Shooting with a truncated series for a quadratic-plus-quartic potential in four dimensions

(a) A particle in four dimensions has H = −∇² + V with V = r⁴/5 + 9r² (ħ²/2m = 1). E₀ is its lowest energy with angular momentum ℓ = 2. Enclose E₀ with a few terms of a Taylor series.
(b) As in (a), with V = r⁴ + 9r².
(c) As in (a), with V = 2r⁴ + 9r².

Bounds are rounded outwards (lower ones down, upper ones up). Gaps and percentages come from the rounded numbers as printed.

(a) Writing ψ = r²Yf(r), with Y a spherical harmonic, makes f a radial function in 8 dimensions, with ∇²f = f″ + 7f′/r and weight r⁷.

Solve (H − E)Pφ = 0 by a series P = Σcₙrⁿ with c₀ = 1, and cut it off, leaving (H − E)Pφ = Rφ. If P > 0 and R ≥ 0, Barta's inequality gives E₀ ≥ E. If R ≤ 0 up to a first zero of P, then Pφ cut off there is a trial state, and E₀ ≤ E.

With E = 73/3 and φ = e^(−7r²/4), n(n + 6)cₙ = (7n − 31/3)cₙ₋₂ − (13/4)cₙ₋₄ + (1/5)cₙ₋₆. So c₂ = (11/3)/16 = 11/48 and c₄ = (583/144 − 13/4)/40 = 23/1152. Stopping there,
  P = 23r⁴/1152 + 11r²/48 + 1 > 0
  R = 23r⁸/5760 − 439r⁶/23040 + 1511r⁴/17280 = (23/5760)r⁴(r² − 4)² + 33r⁶/2560 + 407r⁴/17280 ≥ 0
so E₀ ≥ 73/3 > 24.333.

With E = 49/2 and φ = e^(−3r²/2), n(n + 6)cₙ = (6n − 25/2)cₙ₋₂ + (1/5)cₙ₋₆. So c₂ = (−1/2)/16 = −1/32 and c₄ = (−23/64)/40 = −23/2560. Stopping there,
  P(4) = 1 − 1/2 − 23/10 < 0
  −R = 23r⁸/12800 + r⁶/160 + 57r⁴/5120 ≥ 0 up to r = 4
so E₀ ≤ 49/2 = 24.5.

So 24.333 ≤ E₀ ≤ 24.500, a gap of 0.68% of the height above the bottom of the well. Numerically (uncertified) E₀ ≈ 24.4284. On the same scale the lower bound misses it by 0.39%, and the upper by 0.29%.

(b) With E = 128/5 and φ = e^(−2r²), n(n + 6)cₙ = (8n − 48/5)cₙ₋₂ − 7cₙ₋₄ + cₙ₋₆. So c₂ = (32/5)/16 = 2/5 and c₄ = (224/25 − 7)/40 = 49/1000. Stopping there,
  P = 49r⁴/1000 + 2r²/5 + 1 > 0
  R = 49r⁸/1000 + 57r⁶/1000 + 51r⁴/625 ≥ 0
so E₀ ≥ 128/5 = 25.6.

With E = 131/5 and φ = e^(−7r²/4), n(n + 6)cₙ = (7n − 61/5)cₙ₋₂ − (13/4)cₙ₋₄ + cₙ₋₆. So c₂ = (9/5)/16 = 9/80 and c₄ = (711/400 − 13/4)/40 = −589/16000. Stopping there,
  P(3) = 1 + 81/80 − 47709/16000 < 0
  −R = 589r⁸/16000 − 14857r⁶/64000 + 37011r⁴/80000 = (589/16000)r⁴(r² − 3)² + r⁴(5253/40000 − 721r²/64000) ≥ 0 up to r = 3
so E₀ ≤ 131/5 = 26.2.

With E = 26 and φ = e^(−7r²/4), n(n + 6)cₙ = (7n − 12)cₙ₋₂ − (13/4)cₙ₋₄ + cₙ₋₆. So c₂ = 2/16 = 1/8, c₄ = (2 − 13/4)/40 = −1/32, c₆ = (−15/16 − 13/32 + 1)/72 = −11/2304 and c₈ = (−121/576 + 13/128 + 1/8)/112 = 19/129024. Stopping there,
  P(3) = 1 + 9/8 − 81/32 − 891/256 + 13851/14336 < 0
  −R = −19r¹²/129024 + 2711r¹⁰/516096 + 29r⁸/4032 = r¹⁰(2711/516096 − 19r²/129024) + 29r⁸/4032 ≥ 0 up to r = 3
so E₀ ≤ 26.

So 25.60 ≤ E₀ ≤ 26.00, a gap of 1.5% of the height above the bottom of the well. Numerically (uncertified) E₀ ≈ 25.906. On the same scale the lower bound misses it by 1.2%, and the upper bounds 26.20 and 26.00 by 1.1% and 0.36%.

(c) With E = 27 and φ = e^(−9r²/4), n(n + 6)cₙ = (9n − 9)cₙ₋₂ − (45/4)cₙ₋₄ + 2cₙ₋₆. So c₂ = 9/16 and c₄ = (243/16 − 45/4)/40 = 63/640. Stopping there,
  P = 63r⁴/640 + 9r²/16 + 1 > 0
  R = 63r⁸/320 + 9r⁶/512 + 13r⁴/128 ≥ 0
so E₀ ≥ 27.

With E = 28 and φ = e^(−2r²), n(n + 6)cₙ = (8n − 12)cₙ₋₂ − 7cₙ₋₄ + 2cₙ₋₆. So c₂ = 4/16 = 1/4, c₄ = (5 − 7)/40 = −1/20 and c₆ = (−9/5 − 7/4 + 2)/72 = −31/1440. Stopping there,
  P(3) = 1 + 9/4 − 81/20 − 2511/160 < 0
  −R = 31r¹⁰/720 − 73r⁸/1440 + 97r⁶/360 = (31/720)r⁶(r² − 73/124)² + 18179r⁶/71424 ≥ 0 up to r = 3
so E₀ ≤ 28.

So 27.00 ≤ E₀ ≤ 28.00, a gap of 3.6% of the height above the bottom of the well. Numerically (uncertified) E₀ ≈ 27.420. On the same scale the lower bound misses it by 1.5%, and the upper by 2.1%.